Which solvable potential comes closest to a double Gaussian well?

In the continuum in three dimensions, H = −∇² + V(r) (ħ = 1, mass ½), with V(r) = −50e^(−r²) − 30e^(−4r²). With n radial nodes, bound the levels (n = 0, ℓ = 0), (n = 0, ℓ = 1), (n = 1, ℓ = 0) and (n = 0, ℓ = 2) by pointwise comparison with solvable potentials. Errors, in brackets, are relative to the binding energy.

Bounds are rounded outwards (lower ones down, upper ones up). Errors and the gap come from the printed numbers.

Let U be V plus the centrifugal term. If U − W ≥ c everywhere, min–max puts each level above c plus W's level, and U − W ≤ c puts it below. Each c is proved in interval arithmetic, for rounded parameters. Only some of the forms tried are listed. On each side the last is the best, leaving aside any that barely improves on a simpler one. Errors are measured from the middle of the node count's interval.

For n = 0, ℓ = 0, U = −50e^(−r²) − 30e^(−4r²), and a validated node count gives −46.618 < E < −46.617.
- The Coulomb form, W = s(s − 1)/r² − b/r, has the level −b²/(2n + 2s)². With s = 1 and b = 6.71: W = −6.71/r and U − W ≥ −44.27, tightest at r ≈ 0.30. Adding −(6.71/2)² ≈ −11.26 gives E ≥ −55.6 (19%).
- The Pöschl–Teller form, W = α²s(s − 1)/sinh²(αr) − α²b(b + 1) sech²(αr), has the level −α²(b − s − 2n)² if b > s + 2n. With α = 1.5, s = 0.99 and b = 5.22: W = −0.022275/sinh²(1.5r) − 73.0539 sech²(1.5r) and U − W ≥ −6.519, tightest at r ≈ 0.22. Adding −(1.5·4.23)² ≈ −40.259 gives E ≥ −46.78 (0.35%).
- From below, the search found no gain from moving s away from 1 in the Coulomb form.
- The oscillator form, W = s(s − 1)/r² + b²r², has the level b(4n + 2s + 1). With s = 1 and b = 10.5: W = 110.25r² and U − W ≤ −76.03, tightest at r ≈ 0.38. Adding 10.5·3 ≈ 31.50 gives E ≤ −44.5 (4.5%).
- Pöschl–Teller, with α = 1.4, s = 1 and b = 5.95: W = −81.0509 sech²(1.4r) and U − W ≤ 1.722, tightest at r ≈ 0.37. Adding −(1.4·4.95)² ≈ −48.025 gives E ≤ −46.30 (0.68%).
- From above, the search found no gain from moving s away from 1 in the oscillator form.
The gap is 1.0%. This is how far the two best curves lie from U:
r | 0.096 | 0.2 | 0.35 | 0.54 | 0.76
probability inside r | 2% | 15% | 50% | 85% | 98%
Pöschl–Teller, below | 0.690 | 0.010 | 0.092 | 0.149 | 0.091
Pöschl–Teller, above | 0.573 | 0.311 | 0.007 | 0.434 | 1.935

For n = 0, ℓ = 1, U = −50e^(−r²) − 30e^(−4r²) + 2/r², and a validated node count gives −28.427 < E < −28.426.
- Coulomb, with s = 2 and b = 17.7: W = 2/r² − 17.7/r and U − W ≥ −14.86, tightest at r ≈ 0.46. Adding −(17.7/4)² ≈ −19.58 gives E ≥ −34.5 (21%).
- Pöschl–Teller, with α = 1.5, s = 1.99 and b = 5.19: W = 4.432725/sinh²(1.5r) − 72.283725 sech²(1.5r) and U − W ≥ −5.495, tightest at r ≈ 0.72. Adding −(1.5·3.2)² ≈ −23.040 gives E ≥ −28.54 (0.40%).
- Kratzer, with s = 3.8 and b = 56.7: W = 10.64/r² − 56.7/r and U − W ≤ 29.33, tightest at r ≈ 0.40 and 1.2. Adding −(56.7/7.6)² ≈ −55.66 gives E ≤ −26.3 (7.5%).
- Pöschl–Teller, with α = 1.4, s = 2 and b = 5.83: W = 3.92/sinh²(1.4r) − 78.045044 sech²(1.4r) and U − W ≤ 0.772, tightest at r ≈ 0.46. Adding −(1.4·3.83)² ≈ −28.751 gives E ≤ −27.97 (1.6%).

For n = 1, ℓ = 0, U = −50e^(−r²) − 30e^(−4r²), and a validated node count gives −17.133 < E < −17.132.
- Pöschl–Teller, with α = 1.5, s = 1 and b = 5.25: W = −73.828125 sech²(1.5r) and U − W ≥ −6.179, tightest at r ≈ 0 and 0.76. Adding −(1.5·2.25)² ≈ −11.391 gives E ≥ −17.57 (2.6%).
- Kratzer, with s = 3.12 and b = 49.4: W = 6.6144/r² − 49.4/r and U − W ≤ 24.87, tightest at r ≈ 0.32 and 1.4. Adding −(49.4/8.24)² ≈ −35.94 gives E ≤ −11.0 (36%).
- Pöschl–Teller, with α = 1.3, s = 1 and b = 6.15: W = −74.313525 sech²(1.3r) and U − W ≤ 0.82, tightest at r ≈ 0.69 and 1.8. Adding −(1.3·3.15)² ≈ −16.77 gives E ≤ −15.9 (7.2%).

For n = 0, ℓ = 2, U = −50e^(−r²) − 30e^(−4r²) + 6/r², and a validated node count gives −13.652 < E < −13.651.
- Pöschl–Teller, with α = 1.4, s = 2.92 and b = 5.47: W = 10.988544/sinh²(1.4r) − 69.366164 sech²(1.4r) and U − W ≥ −1.086, tightest at r ≈ 0.44 and 0.88. Adding −(1.4·2.55)² ≈ −12.745 gives E ≥ −13.84 (1.4%).
- Pöschl–Teller, with α = 1.3, s = 3 and b = 6.05: W = 10.14/sinh²(1.3r) − 72.082725 sech²(1.3r) and U − W ≤ 2.63, tightest at r ≈ 0.71. Adding −(1.3·3.05)² ≈ −15.721 gives E ≤ −13.09 (4.1%).
- Kratzer, with s = 4.55 and b = 61.5: W = 16.1525/r² − 61.5/r and U − W ≤ 32.417, tightest at r ≈ 0.49 and 1.0. Adding −(61.5/9.1)² ≈ −45.674 gives E ≤ −13.25 (2.9%).
- The trigonometric Rosen–Morse form, W = s(s − 1)α²/sin²(αr) − bα cot(αr), has the level −b²/(2n + 2s)² + α²(n + s)² inside a wall at π/α. With α = 0.53, s = 4.33 and b = 53.6: W = 4.05026901/sin²(0.53r) − 28.408 cot(0.53r) and U − W ≤ 19.744, tightest at r ≈ 0.45 and 0.90. Adding 2.2949² − (53.6/8.66)² ≈ −33.042 gives E ≤ −13.29 (2.6%).

By these comparisons, the step from (n = 0, ℓ = 1) up to (n = 1, ℓ = 0) is between 10.4 and 12.7, which proves their order.